Six-state clock model on the Shastry–Sutherland lattice, with J₁, J₂ and J₄

The infinite Shastry–Sutherland lattice has sites (1,−2), (−2,−1), (2,1), (−1,2), repeated with periods (6,0) and (0,6), with metric R² = x² + y². Each site has an angle φ that is a multiple of 60°, and H = Σ 2J cos(φᵢ − φⱼ), counting each pair once, with couplings labelled by symmetry class.

class | R² | example | pairs per site
1 | 8 | (4,−1) to (2,1) | 1/2
2 | 10 | (2,1) to (−1,2) | 2
4 | 32 | (1,−2) to (5,2) | 1/2

Bound the ground-state energy per site, E₀, for (J₁, J₂, J₄) = (4, 2, 1), (2, 1, −1), (2, −1, −1) and (−8, 1, 2).

With spatial averages C = ⟨2cos(φᵢ − φⱼ)⟩, the energy per site is E = (1/2)J₁C₁ + 2J₂C₂ + (1/2)J₄C₄. An inequality that holds in every state of a small cluster can be averaged over all the cluster's symmetry images. That makes it a linear constraint on these moments in any configuration, periodic or not. Below, a, b, c, … are the values on a cluster's sites, in order, and brackets give the classes of their pairs. Each step adds a constraint that the last optimum violates, and minimizes E again. The steps were picked from a wider search, with the final certificate known.

For (4, 2, 1), E = 2C₁ + 4C₂ + (1/2)C₄. Term by term, E ≥ −13 at the moments (C₁, C₂, C₄) = (−2, −2, −2).
On the triangle a (2,1), b (−1,2), c (1,4) [bc in class 1; ab, ac in 2], with [ab] for 2cos(a − b), 3[ab] + 3[ac] + 2[bc] ≥ −8 in all 6³ states, so L₁ = 4 + C₁ + 3C₂ ≥ 0. It was −4 at the last optimum; now linear programming gives E ≥ −23/3 at (−2, −2/3, −2).
On the sites of L₁, [ab] + [ac] + 2[bc] ≥ −4 in all 6³ states, so L₂ = 2 + C₁ + C₂ ≥ 0. It was −2/3; now E ≥ −7 at (−1, −1, −2).
On the triangle a (1,−2), b (2,1), c (5,2) [ab, bc in 2; ac in 4], 3[ab] + 2[ac] + 3[bc] ≥ −8 in all 6³ states, so L₃ = 4 + 3C₂ + C₄ ≥ 0. It was −1; now E ≥ −13/2 at (−1, −1, −1).
On the rhombus a (1,−2), b (4,−1), c (2,1), d (5,2) [bc in 1; ab, ac, bd, cd in 2; ad in 4], 3[ab] + 3[ac] + 2[ad] + 4[bc] + 3[bd] + 3[cd] ≥ −12 in all 6⁴ states, so L₄ = 6 + 2C₁ + 6C₂ + C₄ ≥ 0. It was −3; now E ≥ −5 at (−2, 0, −2).
The certificate is E + 5 = L₂ + (1/2)L₄, in which no term is negative. From above, a search of periodic cells suggests φ = 300° where x ≡ 2 mod 6; φ = 180° for 5; φ = 120° for 4; otherwise φ = 0° (4-site cell). Per cell 2cos(φᵢ − φⱼ) sums to −4 over 2, 0 over 8 and −4 over 2 pairs, which matches the optimum, so E₀ = −5.
Relative to the ordering energy (a uniformly random configuration’s energy minus this one’s), 5, the gap went 160%, 53%, 40%, 30%, 0, and dropping one constraint reopens it to 13% (L₂) or 30% (L₄). For general couplings the multipliers are 2J₂ − 3J₄ on L₂, J₄/2 on L₄ and (J₁ − 4J₂ + 4J₄)/2 on (2 + C₁). Varying J₄ alone, the proof holds for 1 ≤ J₄ ≤ 4/3. Below 1 the structure is beaten by φ = 300° where y ≡ 1, 5 mod 9; φ = 180° for 2, 7; otherwise φ = 60° (12-site cell), with moments (−1, −1, 2).

For (2, 1, −1), E = C₁ + 2C₂ − (1/2)C₄. With L₁ to L₄, E ≥ −4 at (−1, −1, 2).
The certificate is E + 4 = (1/2)L₁ + (1/2)L₂ + (1/2)(2 − C₄). Take φ = 300° where y ≡ 1, 5 mod 9; φ = 180° for 2, 7; otherwise φ = 60° (12-site cell). Per cell 2cos(φᵢ − φⱼ) sums to −6 over 6, −24 over 24 and 12 over 6 pairs, which matches the optimum, so E₀ = −4.
Relative to the ordering energy, 4, dropping one constraint reopens the gap to 8.3% (L₂). Dropping just L₁ costs nothing. The simpler choice of φ = 180° where x ≡ 1 mod 2; otherwise φ = 0° (4-site cell) has moments (2, −2, 2), so the certificate's nonzero term is L₂ = 2, and it lies (1/2)·2 = 1 above the lower bound.

For (2, −1, −1), E = C₁ − 2C₂ − (1/2)C₄. With L₁ to L₄, E ≥ −7 at (−2, 2, 2).
On the sites of L₁, −3[ab] − 3[ac] + 2[bc] ≥ −8 in all 6³ states, so L₅ = 4 + C₁ − 3C₂ ≥ 0. It was −4; now E ≥ −13/3 at (−2, 2/3, 2).
On the sites of L₁, −[ab] − [ac] + 2[bc] ≥ −4 in all 6³ states, so L₆ = 2 + C₁ − C₂ ≥ 0. It was −2/3; now E ≥ −4 at (−1, 1, 2).
The certificate is E + 4 = (1/2)L₅ + (1/2)L₆ + (1/2)(2 − C₄). Take φ = 300° where y ≡ 2, 16 mod 18; φ = 240° for 1, 5; φ = 180° for 4, 8; φ = 120° for 7, 11; φ = 60° for 10, 14; otherwise φ = 0° (12-site cell). Per cell 2cos(φᵢ − φⱼ) sums to −6 over 6, 24 over 24 and 12 over 6 pairs, which matches the optimum, so E₀ = −4.
Relative to the ordering energy, 4, the gap went 75%, 8.3%, 0, and dropping one constraint reopens it to 25% (L₅) or 8.3% (L₆). As C₁ = −1 − (1/2)L₅ + (3/2)L₆, any configuration within ε of E₀ has −1 − ε ≤ C₁ ≤ −1 + 3ε.

For (−8, 1, 2), E = −4C₁ + 2C₂ + C₄. With L₁ to L₆, E ≥ −34/3 at (2, −2/3, −2).
On the sites of L₃, [ab] + 2[ac] + [bc] ≥ −4 in all 6³ states, so L₇ = 2 + C₂ + C₄ ≥ 0. It was −2/3; now E ≥ −11 at (2, −1, −1).
The certificate is E + 11 = (1/2)L₃ + (1/2)L₇ + 4(2 − C₁). Take φ = 300° where y ≡ 1, 8 mod 9; φ = 180° for 5, 7; otherwise φ = 60° (12-site cell). Per cell 2cos(φᵢ − φⱼ) sums to 12 over 6, −24 over 24 and −6 over 6 pairs, which matches the optimum, so E₀ = −11.
Relative to the ordering energy, 11, the gap went 3.0%, 0, and dropping one constraint reopens it to 5.5% (L₃) or 3.0% (L₇). For general couplings the multipliers are (4J₂ − J₄)/4 on L₃, (3J₄ − 4J₂)/4 on L₇ and −J₁/2 on (2 − C₁). Varying J₂ alone, the proof holds for 1/2 ≤ J₂ ≤ 3/2. Above 3/2 the structure is beaten by φ = 180° where x ≡ 1 mod 2; otherwise φ = 0° (4-site cell), with moments (2, −2, 2).

The searches whose results were kept took 0.05 s, with candidate clusters already listed.